Delsarte–Yudin bounds for 184 particles on the sphere S²² with the Riesz repulsion 1/r¹²

N = 184 classical particles lie on the unit sphere in ℝ²³, and r is the chord between two. The energy E sums 1/r¹² over all 16836 pairs, and E₀ is its minimum.

Bounds are rounded outwards (lower ones down, upper ones up). Gaps come from the printed bounds, and shares of the gap are rounded so that they add up.

With t = x·y = 1 − r²/2, a pair has f(t) = 1/(2 − 2t)⁶. The zonal polynomials of S²² are P₁ = t, P₂ = (23t² − 1)/22, P₃ = (25t³ − 3t)/22, P₄ = (225t⁴ − 50t² + 1)/176, … By the addition theorem, each structure factor S_k = 1 + (1/92) Σ_pairs P_k(t) is a sum of squares. For h = Σ c_k P_k,
E = 16928 c₀ − 92 h(1) + Σ_pairs (f − h) + 92 Σ_(k≥1) c_k S_k,
so E₀ ≥ 16928 c₀ − 92 h(1) if h ≤ f and c₁, c₂, … ≥ 0.

Where should h touch f? The uniform moments are ⟨t^j⟩ = 0, 1/23, 0, 3/575, … If S₁ to S_m vanished, a particle's 183 partners would have Σ t^j = 184⟨t^j⟩ − 1 = −1, 7, −1, −1/25, … up to j = m. Rule m, the Gauss or Radau quadrature for these sums, puts w partners at each root t of a polynomial. As f's derivatives are nonnegative, its Hermite interpolant there is an h ≤ f. Each has c_k ≥ 0, and proves E₀ ≥ 92 Σ w f. The last column is the rule's own 1 + Σ w P_(m+1)(t), which no real configuration can make negative. All entries are calculated from the unrounded t and w.
m | polynomial | t (w) | f(t) | lower bound | S_(m+1)
1 | 183t + 1 | −0.005 (183) | 0.01512 | 254 | −7.3
2 | (t + 1)(91t − 3) | −1 (6.81), 0.033 (176.19) | 0.0002441, 0.01911 | 309 | −6.6
3 | 80t² + 11t − 3 | −0.274 (63.32), 0.137 (119.68) | 0.003650, 0.03775 | 436.9 | 0.56
At m = 4 the rule needs w = −0.71 at t = −1. Rule 3 has S₅ = 1.3, S₆ = 1.1, S₇ = 0.90, S₈ = 0.97, S₉ = 1.0, and nothing negative up to k = 16, so by duality those degrees add nothing.

For an explicit h of degree 3, round the nodes to −0.25, −0.25, 0.15, 0.15 (doubled where h is tangent). Calculated unrounded and shown to 5 decimals, f's divided differences are
order 0: 0.0041, 0.0041, 0.04143, 0.04143
order 1: 0.01966, 0.09333, 0.29244
order 2: 0.18418, 0.49777
order 3: 0.78398
h = 0.0041 + 0.01966(t + 0.25) + 0.18418(t + 0.25)² + 0.78398(t + 0.25)²(t − 0.15)
= 0.01317 + 0.10195t + 0.45857t² + 0.78398t³
= 0.03311 + 0.19603 P₁ + 0.43863 P₂ + 0.6899 P₃.
Here f − h = (t + 0.25)²(t − 0.15)² f⁽⁴⁾(ξ)/24 ≥ 0, h(1) = 1.35767 and E₀ ≥ 435.

The best of 67 numerical descents has, numerically, 184 inequivalent sites, with t from −0.521 to 0.258. Its verified energy gives 436.9 ≤ E₀ ≤ 458.1. Relative to the upper bound, the gap is 45% at degree 1, 33% at 2 and 4.6% at 3.

Of the remaining gap of 21.2, Σ (f − h) supplies 91.2% (all shares are uncertified, and from unrounded values). Here the trial's pairs are assigned to the relaxed optimum's nearest shell in t:
r | partners, relaxed | partners, trial | share of gap
1.314 | 120 | 119.14 | 59.9%
1.596 | 63.3 | 63.86 | 31.3%
The S_k supply 8.8%. Forbidding P_k at degree 3 adds the last column to the relative gap. A 0 means zero within the solvers' tolerance.
k | c_k | relaxed S_k | trial S_k | share of gap | loss
1 | 0.186 | 0 | 2.3×10⁻⁵ | under 0.1% | 87%
2 | 0.418 | 0 | 0.0034 | 0.6% | 40%
3 | 0.592 | 0 | 0.031 | 8.2% | 28%

No slack term can exceed the gap, so a ground state has every r ≥ 0.77 (by interval bounds on the last f − h; the trial's least is 1.218).